The transverse-field Ising model on a 10-site fragment of the honeycomb lattice, at Γ = 0.5

With Pauli matrices on 10 sites, H = C − Γ Σ Xᵢ and C = Σ J ZᵢZⱼ over 10 bonds:
J = −1 on 1–3, 2–4, 3–4, 3–5, 4–6, 5–7, 6–8, 7–8, 7–9, 8–10
Bound the lowest energy E₀.

Bounds are rounded outwards (lower ones down, upper ones up), and the values g(b) are rounded down before they are summed. Errors come from the printed bounds.

C is least, −10, in 2 configurations, such as all up. So −10 − 10×0.5 = −15 ≤ E₀ ≤ −10. Give each site half of its bonds' energy, of size at most ½Σ|J|. Xᵢ anticommutes with that, so E₀ ≥ −4×√(0.5² + 0.5²) − 2×√(0.5² + 1²) − 4×√(0.5² + 1.5²) ≥ −11.390.

No off-diagonal element is positive, so E₀ ≥ min Hψ/ψ over configurations, for any ψ > 0 (Barta). Take ψ = r^(C/2) with r = 0.522. If flipping site i raises C by 2bᵢ, then Hψ/ψ = Σ g(bᵢ) with g(b) = −b/2 − 0.5×0.522ᵇ, which is at least −1.572 at b = 3, −1.137 at 2, −0.761 at 1, −0.5 at 0, −0.458 at −1, −0.835 at −2, −2.016 at −3. The worst configuration at each value of C:
C | configurations | down spins of the worst | Hψ/ψ
−10 | 2 | {} | 4g(3) + 2g(2) + 4g(1) ≥ −11.606
−8 | 8 | {1} | 3g(3) + 2g(2) + 4g(1) + g(−1) ≥ −10.492
−6 | 42 | {5} | 2g(3) + g(2) + 6g(1) + g(−2) ≥ −9.682
−4 | 128 | {3} | 2g(3) + g(2) + 4g(1) + g(0) + g(−1) + g(−3) ≥ −10.299
−2 | 212 | {2,3} | 2g(3) + g(2) + 2g(1) + g(0) + 3g(−1) + g(−3) ≥ −9.693
0 | 240 | {4,5} | g(3) + 4g(1) + g(0) + 2g(−1) + g(−2) + g(−3) ≥ −8.883
2 | 212 | {1,4,5} | g(3) + 3g(1) + g(0) + 2g(−1) + g(−2) + 2g(−3) ≥ −10.138
4 | 128 | {1,4,5,9} | g(3) + g(1) + g(0) + 4g(−1) + g(−2) + 2g(−3) ≥ −9.532
6 | 42 | {3,6,7} | 2g(1) + 4g(−1) + 2g(−2) + 2g(−3) ≥ −9.056
8 | 8 | {2,3,6,7} | g(1) + 4g(−1) + 2g(−2) + 3g(−3) ≥ −10.311
10 | 2 | {1,4,5,8,9} | 4g(−1) + 2g(−2) + 4g(−3) ≥ −11.566
So Barta's bound is E₀ ≥ −11.606.

The eigenvector certifies −10.77685 ≤ E₀ ≤ −10.77684. It has mean X ≈ 0.31, and weight ≈ 0.75 on the 2 minima of C. Optimized Barta and Rayleigh bounds, with sizes counted after symmetry, and errors from that upper end relative to the 0.77684 that it gains below −10:
  log ψ ∝ C (1 parameter): −11.600 (106%) and −10.543 (30%)
  a weight per bond (3 parameters): −11.333 (72%) and −10.561 (28%)
  + ZᵢZⱼ at distance 2 (7 parameters): −10.894 (15%) and −10.709 (8.7%)
  + all ZᵢZⱼ (15 parameters): −10.831 (7.0%) and −10.750 (3.5%)
  + any function of each bᵢ (16 parameters): −10.806 (3.8%) and −10.762 (1.9%)
Minimizing ⟨H⟩ subject only to ⟨O†O⟩ ≥ 0 needs no enumeration. It gives −10.899 (16%; 48 moments) with O spanned by 1 and single Paulis, −10.899 (16%; 79 moments) with bond ZZ too and −10.7809 (0.52%; 357 moments, 0.1 s) with all bond strings.

The two simple lower bounds at other fields, each retuned:
Γ | anticommutation ≥ | r | Barta ≥ | E₀ ≤
0.25 | −10.39 | 0.41 | −10.57 | −10.19
1 | −14.52 | 0.659 | −14.66 | −13.04
3 | −31.91 | 0.8504 | −31.93 | −30.84
10 | −100.60 | 0.9514 | −100.61 | −100.25